Bounds on the magnetization curve of the spin-1 Heisenberg antiferromagnet on the pendant-spin lonsdaleite lattice, J = (1/2, 2/3, 1)

Spins 1 sit on the infinite lonsdaleite lattice with one extra site hanging from every site. Its 3D cell has eight sites (A1 to A4, B1 to B4), and A2(−1,0,0) is A2 shifted by (−1,0,0) cells. Each cell's twelve bonds form three symmetry classes:
class 1, J₁ = 1/2: A1–A2, A1–A2(−1,0,0), A1–A2(0,1,0), A3–A4, A3–A4(−1,0,0), A3–A4(0,1,0) (making sheets)
class 2, J₂ = 2/3: A1–A3, A2–A4(0,0,−1) (making dimers)
class 3, J₃ = 1: A1–B1, A2–B3, A3–B4, A4–B2 (to the pendant sites, making dimers)
H = Σ J Sᵢ·Sⱼ − h Σ Sᶻᵢ counts each bond once, with ħ = 1. Bound the ground-state energy per site e at every h ≥ 0, and the field h* at which all spins become polarized.

Decimal bounds and ranges are rounded outwards (lower ends down, upper ends up). Gaps and the trial energy's size come from the rounded bounds.

Let c₁, c₂, c₃ be the mean of ⟨S·S⟩ over each class, and m that of ⟨Sᶻ⟩, which by site letter is m = (1/2)m(A) + (1/2)m(B). Then e = (3/8)c₁ + (1/6)c₂ + (1/2)c₃ − hm. A piece with total spin T has Tᶻ ≤ T, so any rising line under its levels, plotted against T, is an operator inequality in Tᶻ. Averaged over the piece's symmetry copies, it holds for these means in any state. S₁, S₂, … are a piece's spins as listed, and a sum of spins shares its letter with its quantum number.

The bond A1–A2 has levels −2, −1, 1 at T = 0, 1, 2, so c₁ ≥ max[−2, 2m(A) − 2, 4m(A) − 3].
The bond A1–A3 likewise gives c₂ ≥ max[−2, 2m(A) − 2, 4m(A) − 3].
The bond A1–B1 likewise gives c₃ ≥ max[−2, m(A) + m(B) − 2, 2m(A) + 2m(B) − 3].
(a) On the four-arm star {A1, A2, A3, A2(−1,0,0), A2(0,1,0)}, K = S₂+S₃+S₄+S₅ and T = S₁+K give S₁·K = (1/2)T(T+1) − (1/2)K(K+1) − 1. Its lowest level for each T is −2, −3, −4, −5, −1, 4 at T = 0, 1, 2, 3, 4, 5, and Tᶻ averages to 5m(A). So
  3c₁ + c₂ ≥ max[−5, 20m(A) − 17, 25m(A) − 21].
(b) The four-arm star {A1, A2, A3, B1, A2(−1,0,0)} has the levels of (a), and Tᶻ averages to 4m(A) + m(B). So
  2c₁ + c₂ + c₃ ≥ max[−5, 16m(A) + 4m(B) − 17, 20m(A) + 5m(B) − 21].

Minimizing e under these, with c₁ ≤ 1, c₂ ≤ 1, c₃ ≤ 1, |m(A)| ≤ 1 and |m(B)| ≤ 1, gives a broken line:
h | optimal c₁, c₂, c₃ | optimal m(A), m(B) | e ≥
0 to 3/4 | −2, 1, −2 | 0, 0 | −19/12
3/4 to 13/6 | −1, −2, −1 | 0, 1 | −29/24 − (1/2)h
13/6 to 25/6 | −5/4, −5/4, −1/4 | 3/8, 1 | −77/96 − (11/16)h
25/6 to 19/3 | −1, −1, 0 | 1/2, 1 | −13/24 − (3/4)h
above 19/3 | 1, 1, 1 | 1, 1 | 25/24 − h
As e is concave in h, and its slope is at least −1, only the corners need proof, each by a positive combination of the inequalities:
  h = 0: e = (3/8)c₃ + (1/24)(3c₁ + c₂) + (1/8)(2c₁ + c₂ + c₃) ≥ −3/4 − 5/24 − 5/8 = −19/12
  h = 3/4: e = (3/8)(c₃ − m(A) − m(B)) + (1/24)(3c₁ + c₂) + (1/8)(2c₁ + c₂ + c₃) ≥ −3/4 − 5/24 − 5/8 = −19/12
  h = 13/6: e = (1/12)(−m(B)) + (1/24)(c₂ − 2m(A)) + (1/2)(c₃ − 2m(A) − 2m(B)) + (1/8)(3c₁ + c₂) ≥ −1/12 − 1/12 − 3/2 − 5/8 = −55/24
  h = 25/6: e = (13/12)(−m(B)) + (3/8)(c₁ − 2m(A)) + (1/6)(c₂ − 2m(A)) + (1/2)(c₃ − 2m(A) − 2m(B)) ≥ −13/12 − 3/4 − 1/3 − 3/2 = −11/3
  h = 19/3: e = (13/6)(−m(B)) + (3/8)(c₁ − 4m(A)) + (1/6)(c₂ − 4m(A)) + (1/2)(c₃ − 2m(A) − 2m(B)) ≥ −13/6 − 9/8 − 1/2 − 3/2 = −127/24

Trial states give upper bounds. In the cone state the spins have azimuth 0° at A1, 180° at A2, 180° at A3, 0° at A4, 180° at B1, 180° at B2, 0° at B3, 0° at B4 in every cell, and one polar angle θ. So e ≤ −(25/24) sin²θ + (25/24) cos²θ − h cos θ, which is least at cos θ = (6/25)h, up to 1.
State 1 has A1, A4, B3 and B4 down and the rest up: c₁ = −1, c₂ = −1, c₃ = −1 and m = 0, so e ≤ −25/24.
State 2 has A1 and A4 down and the rest up: c₁ = −1, c₂ = −1, c₃ = 0 and m = 1/2, so e ≤ −13/24 − (1/2)h.
State 3 has all spins up: c₁ = 1, c₂ = 1, c₃ = 1 and m = 1, so e ≤ 25/24 − h.

The pieces are added one at a time below. Gaps are relative to 1.041, the size of the trial energy at h = 0. The last column is what the inequalities allow once e is at most the trial energy, before that is rounded.
h | e ≥ from bonds | with (a) | with (b) | e ≤ | gap | m over its saturated value
0 | −2.084 | −1.709 | −1.584 | −1.041 (state 1) | 52% | ≤ 0.58
1 | −2.084 | −1.709 | −1.709 | −1.161 (cone) | 53% | ≤ 0.78
2 | −2.584 | −2.209 | −2.209 | −1.541 (state 2) | 64% | ≤ 0.87
3 | −3.084 | −2.865 | −2.865 | −2.121 (cone) | 71% | 0.23 to 0.96
4 | −3.584 | −3.553 | −3.553 | −2.961 (cone) | 57% | 0.42 to 1.00
5 | −4.292 | −4.292 | −4.292 | −3.958 (state 3) | 32% | 0.58 to 1.00
6 | −5.042 | −5.042 | −5.042 | −4.958 (state 3) | 8.1% | 0.70 to 1.00

Above h = 19/3 the lower bound equals the polarized state's energy, so h* ≤ 19/3. The cone is lower than that state up to h = 25/6. Small tilts εu, with u = 5, −5, −5, 5, −1, −1, 1, 1 on A1, A2, A3, A4, B1, B2, B3, B4, do better. As Σ(uᵢ − uⱼ)² is 600, 200 and 144 by class, they change a cell's energy by ε²/2 times hΣSᵢuᵢ² − ΣJSᵢSⱼ(uᵢ − uⱼ)² = 104h − 1732/3, which is negative for h < 433/78. So 5.551 ≤ h* ≤ 6.334.